Density-matrix bounds for fluoroketene (FCHCO) as O–C1–C2 bends, (6e, 5o)

The model geometry is planar Cs, with these bond lengths in Å: C1–O 1.16; C1–C2 1.30; C2–F 1.34; C2–H 1.09. Angles: O–C1–C2 180°, F–C2–C1 126°, H–C2–C1 120°. From there the angle O–C1–C2 is set to θ = 90°, 105°, 120°, 135°, 150°, 165° and 180°, the two arms turning rigidly in the molecular plane, so that the dihedral F–C2–C1–O is 0°. At each point H is the Coulomb Hamiltonian of 6 electrons in the 5 natural orbitals of a ¹A′ CASSCF/cc-pVDZ solution, with 12 inner orbitals (11 a′, 1 a″) kept full. This finite model is defined by its integrals in double precision, and its lower bounds say nothing about the continuum.

Orbitals at 165° (Cs labels; main atomic weights):
1 (a″): π(C1–O); O 2p 48%, C1 2p 40%
2 (a″): mixed π; C2 2p 50%, O 2p 38%
3 (a′): in-plane π(C1–O); O 2p 65%, C1 2p 31%
4 (a′): in-plane π*(C1–O); C1 2p 58%, O 2p 33%
5 (a″): π*(C1–O, C1–C2); C1 2p 49%, C2 2p 34%

E(θ) is H's lowest singlet eigenvalue, in millihartree (mEh) from −250.550 hartree. The correlation energy will mean its depth below the restricted Hartree–Fock solution of H that is reached from Φ, the closed-shell determinant of these orbitals with most weight in that state. How do the lower bounds hold up along this path, and do MP2 or coupled cluster fall below them?

Energy bounds are rounded outwards (lower ones down, upper ones up), and MP2, CCSD and CCSD(T) energies towards E. The bounds' gaps, and the percentages that follow, come from the printed numbers.

⟨H⟩ is linear in the one- and two-electron density matrices (the moments), so its minimum under conditions that every state obeys is a lower bound, here certified in interval arithmetic. The minimizing moments are called the optimum. With annihilators a, occupations n = a†a and their total N, ⟨B†B⟩ ≥ 0 for any linear combination B of monomials aa (D), a†a† (Q) or a†a (G). For aaa (T1) or a†aa (T2), the three-electron terms cancel in ⟨B†B + BB†⟩ ≥ 0. The moments are spin-invariant, and obey the sum rules ⟨X(N − 6)⟩ = ⟨XS_z⟩ = 0 for X = 1 or a†a.

Full CI gives the trial state Ψ (¹A′), which is numerically exact, so the gaps below are the lower bounds' own slack.
θ | natural occupations | weight of Φ | correlation energy | E ≤
90° | 1.99 1.92 1.86 0.14 0.09 | 0.89 | 93.6 | 118.148
105° | 1.99 1.93 1.85 0.15 0.08 | 0.89 | 97.3 | 42.436
120° | 1.98 1.94 1.88 0.12 0.07 | 0.90 | 93.1 | −6.902
135° | 1.98 1.95 1.90 0.10 0.07 | 0.92 | 87.0 | −40.792
150° | 1.98 1.95 1.92 0.08 0.06 | 0.93 | 81.2 | −63.873
165° | 1.98 1.96 1.93 0.07 0.06 | 0.94 | 76.8 | −77.851
180° | 1.98 1.96 1.94 0.06 0.06 | 0.94 | 74.5 | −83.473

Lower bounds, with each gap as a share of the correlation energy:
θ | DQ | DQG | DQG+T1 | DQG+T1+T2
90° | −3.2 (130%) | 111.28 (7.3%) | 114.85 (3.5%) | 117.797 (0.38%)
105° | −86.0 (132%) | 36.15 (6.5%) | 39.14 (3.4%) | 42.113 (0.33%)
120° | −140.7 (144%) | −12.04 (5.5%) | −9.68 (3.0%) | −7.158 (0.27%)
135° | −179.2 (159%) | −45.00 (4.8%) | −43.14 (2.7%) | −40.995 (0.23%)
150° | −205.4 (174%) | −67.42 (4.4%) | −65.91 (2.5%) | −64.050 (0.22%)
165° | −221.5 (187%) | −81.01 (4.1%) | −79.664 (2.4%) | −78.021 (0.22%)
180° | −228.4 (195%) | −86.45 (4.0%) | −85.188 (2.3%) | −83.647 (0.23%)
mean seconds | 0.02 | 0.03 | 0.04 | 0.1

Next is the DQG optimum, uncertified. An eigenvalue is the least value of a condition's mean square over B with coefficients of norm 1 (– if above −10⁻⁵).
θ | DQG gap | largest difference from Ψ's occupations | T1 eigenvalue | T2 eigenvalue | gap closed by T1
90° | 6.868 | 0.066 | −0.014 | −0.021 | 52%
105° | 6.286 | 0.043 | −0.0098 | −0.017 | 48%
120° | 5.138 | 0.022 | −0.0080 | −0.013 | 46%
135° | 4.208 | 0.016 | −0.0073 | −0.011 | 44%
150° | 3.547 | 0.011 | −0.0067 | −0.0093 | 43%
165° | 3.159 | 0.0090 | −0.0062 | −0.0082 | 43%
180° | 2.977 | 0.0082 | −0.0060 | −0.0078 | 42%

At 90°, where the DQG gap is largest in mEh, Ψ has the leading weights |22200⟩ 0.887, |22020⟩ 0.063, |20202⟩ 0.035 (digits are occupations of that point's natural orbitals, in order). The DQG optimum violates T1, for example on orbitals 2 [mixed π], 3 [in-plane π(C1–O)], 4 [in-plane π*(C1–O)] and 5 [π*(C1–C2)]. Take B₁ = a₄↑a₂↓a₂↑ and B₂ = a₅↑a₃↓a₂↑ (braces are anticommutators).
rounded mean of | Ψ | DQG
{B₁†, B₁} = n₂↑n₂↓n₄↑ + (1−n₂↑)(1−n₂↓)(1−n₄↑) = 1 − n₂↑ − n₂↓ − n₄↑ + n₂↑n₂↓ + n₂↑n₄↑ + n₂↓n₄↑ | 0.1023 | 0.0986
{B₂†, B₂} = n₂↑n₃↓n₅↑ + (1−n₂↑)(1−n₃↓)(1−n₅↑) | 0.0034 | 0.0021
{B₁†, B₂} = [n₂↑ + (1−n₂↑)]a†₂↓a†₄↑a₅↑a₃↓ = a†₂↓a†₄↑a₅↑a₃↓ | −0.0111 | −0.0223
In the last column the cross term's size exceeds the Cauchy–Schwarz limit √(0.0986×0.0021) = 0.0144. For B = B₁ + 4B₂, ⟨B†B + BB†⟩ = 0.0986 + 16×0.0021 − 8×0.0223 = −0.0462, against 0.0679 in Ψ. Alone, this 2×2 block gives E ≥ 111.41, closing 1.9% of the gap.

That optimum also violates T2, for example on orbitals 2 [mixed π], 4 [in-plane π*(C1–O)] and 5 [π*(C1–C2)]. Take B₁ = a†₄↓a₅↑a₂↑ and B₂ = a†₂↓a₄↑a₂↑.
rounded mean of | Ψ | DQG
{B₁†, B₁} = n₂↑(1−n₄↓)n₅↑ + (1−n₂↑)n₄↓(1−n₅↑) = n₄↓ − n₂↑n₄↓ + n₂↑n₅↑ − n₄↓n₅↑ | 0.0025 | 0.0007
{B₂†, B₂} = n₂↑(1−n₂↓)n₄↑ + (1−n₂↑)n₂↓(1−n₄↑) | 0.0012 | −0.0009
{B₁†, B₂} = [n₂↑ + (1−n₂↑)]a†₂↓a†₅↑a₄↓a₄↑ = a†₂↓a†₅↑a₄↓a₄↑ | 0.0000 | −0.0036
The last column's −0.0009 for B₂ is already impossible, and the cross term makes it worse. For B = B₁ + B₂, ⟨B†B + BB†⟩ = 0.0007 − 0.0009 − 2×0.0036 = −0.0074, against 0.0037 in Ψ. Alone, this 2×2 block gives E ≥ 111.39, closing 1.6% of the gap.

At 165°, Ψ has the leading weights |22200⟩ 0.938, |22020⟩ 0.024, |20202⟩ 0.017. The DQG optimum violates T1, for example on orbitals 1 [π(C1–O)], 2 [mixed π] and 5 [π*(C1–O, C1–C2)]. Take B₁ = a₂↓a₂↑a₁↑ and B₂ = a₅↓a₅↑a₁↑.
rounded mean of | Ψ | DQG
{B₁†, B₁} = n₁↑n₂↑n₂↓ + (1−n₁↑)(1−n₂↑)(1−n₂↓) = 1 − n₁↑ − n₂↑ − n₂↓ + n₁↑n₂↑ + n₁↑n₂↓ + n₂↑n₂↓ | 0.9673 | 0.9683
{B₂†, B₂} = n₁↑n₅↑n₅↓ + (1−n₁↑)(1−n₅↑)(1−n₅↓) | 0.0182 | 0.0171
{B₁†, B₂} = [n₁↑ + (1−n₁↑)]a†₂↑a†₂↓a₅↓a₅↑ = a†₂↑a†₂↓a₅↓a₅↑ | −0.1283 | −0.1329
In the last column the cross term's size exceeds the Cauchy–Schwarz limit √(0.9683×0.0171) = 0.1287. For B = B₁ + 7B₂, ⟨B†B + BB†⟩ = 0.9683 + 49×0.0171 − 14×0.1329 = −0.0544, against 0.0629 in Ψ. Alone, this 2×2 block gives E ≥ −80.94, closing 2.2% of the gap.

That optimum also violates T2, for example on orbitals 1 [π(C1–O)], 3 [in-plane π(C1–O)] and 4 [in-plane π*(C1–O)]. Take B₁ = a†₁↓a₃↑a₁↑ and B₂ = a†₄↓a₄↑a₃↑.
rounded mean of | Ψ | DQG
{B₁†, B₁} = n₁↑(1−n₁↓)n₃↑ + (1−n₁↑)n₁↓(1−n₃↑) = n₁↓ − n₁↑n₁↓ + n₁↑n₃↑ − n₁↓n₃↑ | 0.0041 | 0.0016
{B₂†, B₂} = n₃↑n₄↑(1−n₄↓) + (1−n₃↑)(1−n₄↑)n₄↓ | 0.0005 | 0.0002
{B₁†, B₂} = −[n₃↑ + (1−n₃↑)]a†₁↑a†₄↓a₄↑a₁↓ = −a†₁↑a†₄↓a₄↑a₁↓ | −0.0013 | −0.0022
In the last column the cross term's size exceeds the Cauchy–Schwarz limit √(0.0016×0.0002) = 0.0006. For B = B₁ + B₂, ⟨B†B + BB†⟩ = 0.0016 + 0.0002 − 2×0.0022 = −0.0026, against 0.0020 in Ψ. Alone, this 2×2 block gives E ≥ −80.97, closing 1.3% of the gap.

At 180°, Ψ has the leading weights |22200⟩ 0.942, |22020⟩ 0.021, |20202⟩ 0.015. The DQG optimum violates T2, for example on orbitals 2 [mixed π], 3 [in-plane π(C1–O)], 4 [in-plane π*(C1–O)] and 5 [π*(C1–O, C1–C2)]. Take B₁ = a†₂↓a₅↑a₃↑, B₂ = a†₄↓a₅↑a₂↑ and B₃ = a†₂↓a₄↑a₂↑.
rounded mean of | Ψ | DQG
{B₁†, B₁} = (1−n₂↓)n₃↑n₅↑ + n₂↓(1−n₃↑)(1−n₅↑) = n₂↓ − n₂↓n₃↑ − n₂↓n₅↑ + n₃↑n₅↑ | 0.0395 | 0.0430
{B₂†, B₂} = n₂↑(1−n₄↓)n₅↑ + (1−n₂↑)n₄↓(1−n₅↑) | 0.0054 | 0.0047
{B₃†, B₃} = n₂↑(1−n₂↓)n₄↑ + (1−n₂↑)n₂↓(1−n₄↑) | 0.0048 | 0.0036
{B₁†, B₂} = −[n₅↑ + (1−n₅↑)]a†₃↑a†₄↓a₂↓a₂↑ = −a†₃↑a†₄↓a₂↓a₂↑ | −0.0001 | 0.0025
{B₁†, B₃} = [(1−n₂↓) + n₂↓]a†₃↑a†₅↑a₄↑a₂↑ = a†₃↑a†₅↑a₄↑a₂↑ | −0.0107 | −0.0118
{B₂†, B₃} = [n₂↑ + (1−n₂↑)]a†₂↓a†₅↑a₄↓a₄↑ = a†₂↓a†₅↑a₄↓a₄↑ | 0.0000 | 0.0039
For B = B₁ − 2B₂ + 3B₃, the last column gives ⟨B†B + BB†⟩ = 0.0430 + 4×0.0047 + 9×0.0036 − 4×0.0025 − 6×0.0118 − 12×0.0039 = −0.0334, against 0.0405 in Ψ. Alone, this 3×3 block, the better of two tried, gives E ≥ −86.37, closing 2.7% of the gap.

MP2, CCSD (iterated from the CISD amplitudes) and CCSD(T) are floating-point values for the same H, on the restricted Hartree–Fock solution that Φ relaxes to.
θ | HOMO–LUMO gap (hartree) | MP2 | CCSD | CCSD(T)
90° | 0.41 | 154.9 | 119.16 | 118.35
105° | 0.42 | 78.5 | 43.75 | 42.68
120° | 0.46 | 24.3 | −5.05 | −6.54
135° | 0.51 | −14.8 | −38.6 | −40.36
150° | 0.57 | −42.2 | −61.5 | −63.43
165° | 0.62 | −59.2 | −75.4 | −77.42
180° | 0.64 | −66.4 | −81.0 | −83.05
All the values shown lie above the upper bounds, and so above E.

One point's lower bound and another's upper bound enclose E(90°) − E(180°), which the trial energies put at 201.621.
conditions | at least | at most | width over that
DQG | 111.28 − (−83.473) = 194.753 | 118.148 − (−86.45) = 204.598 | 4.9%
DQG+T1 | 114.85 − (−83.473) = 198.323 | 118.148 − (−85.188) = 203.336 | 2.5%
DQG+T1+T2 | 117.797 − (−83.473) = 201.27 | 118.148 − (−83.647) = 201.795 | 0.26%
DQG proves that 180° is the lowest of these points in this orbital space, whereas DQ cannot rule out 105°, 120°, 135°, 150° or 165°.